A random-field ferromagnet on the triangular lattice, repeating every 9 sites

The infinite triangular lattice consists of the integer points (x, y), with metric R² = x² + xy + y². Spins σ = ±1 have H = −Σ J σσ′ − Σ η σ, with bonds on the pairs at R² = 1. The couplings have periods (3,0) and (0,3). Counting x from 0 along each row, the rows y = 0 to 2 of a cell are abc, def, ghi. Two letters name a bond, which may cross into the next cell. Unless listed, J = 1 and η = 0.

Sample 1: η = −3 on g; η = 6 on i.
Sample 2: η = −1 on a; η = 4 on i; η = −5 on f.
Sample 3: η = 2 on i; η = 3 on g; η = −4 on h; η = 4 on d; η = −6 on a, b.
Sample 4: η = 1 on e; η = 2 on d; η = 4 on a, g; η = −5 on b.

Bound each sample's ground-state energy per cell, E₀, over all configurations of the infinite lattice.

Per cell, E = −S + 2W, where S is the sum of the strengths |J| and |η|, and W is that sum over the broken (positive) terms. A path of bonds between opposite fields, written [a…b], must break a bond or an end's field. If such paths are weighted so that those through each term add to at most its strength, their total weight is at most W. Those tried here repeat no letter and have at most 6 terms.

Sample 1 has S = 36. Its shortest candidate has 3 terms ([gi]), and the best weights give W ≥ 1. Breaking gi in every cell would pay for it, but gives [gdi] no break. Allowing up to 4 terms (4 candidates) gives 3.
The certificate puts weight 1 on [gi], [gci], [ghi]. So E₀ ≥ −36 + 2·3 = −30.
Setting σ = +1 on the whole cell breaks g (a single letter is a field), so W = 3 and E₀ = −30. The shortest paths proved 33% of W. A ground state can break terms with spare strength only at zero density, and here these are ab, ac, ad, af, ag, ah, bc, bd, be, bh, bi, ce, cf, de, df, dg, di, ef, eg, eh, fh, fi, i.

Sample 2 has S = 37. Its shortest candidate has 3 terms ([fi]), and the best weights give W ≥ 1. Breaking fi in every cell would pay for it, but gives [adi] no break. Allowing up to 4 terms (10 candidates) gives 4.
The certificate puts weight 1 on [fi], [aci], [fhi], [fdi]. So E₀ ≥ −37 + 2·4 = −29.
Setting σ = −1 on the whole cell breaks i, so W = 4 and E₀ = −29. The shortest paths proved 25% of W. Strength is spare on ab, ad, af, ag, ah, bc, bd, be, bh, bi, ce, cf, cg, de, dg, ef, eg, eh, gh, gi, f.

Sample 3 has S = 52. Its shortest candidates have 3 terms ([ad], [ag], [bd], [bi], [gh], [hi]), and the best weights give W ≥ 6. Breaking ad, ag, bd, bi, gh, hi in every cell would pay for these, but gives [afi] no break. Allowing up to 4 terms (42 candidates) gives 9.
The certificate puts weight 1 on [ad], [ag], [bi], [bd], [gh], [hi], [acg], [deh], [dfh]. So E₀ ≥ −52 + 2·9 = −34.
Setting σ = −1 on the whole cell breaks d, g, i, so W = 9 and E₀ = −34. The shortest paths proved 67% of W. Strength is spare on ab, af, ah, bc, be, bh, ce, cf, ci, dg, di, ef, eg, fi, gi, a, b.

Sample 4 has S = 43. Its shortest candidates have 3 terms ([ab], [bd], [be]), and the best weights give W ≥ 3. Breaking ab, bd, be in every cell would pay for these, but gives [ahb] no break. Allowing up to 4 terms (18 candidates) gives 5.
The certificate puts weight 1 on [ab], [be], [bd], [acb], [bhg]. So E₀ ≥ −43 + 2·5 = −33.
Setting σ = +1 on the whole cell breaks b, so W = 5 and E₀ = −33. The shortest paths proved 60% of W. Strength is spare on ad, af, ag, ah, bi, ce, cf, cg, ci, de, df, dg, di, ef, eg, eh, fh, fi, gi, hi, a, d, g.

All this took 0.2 s.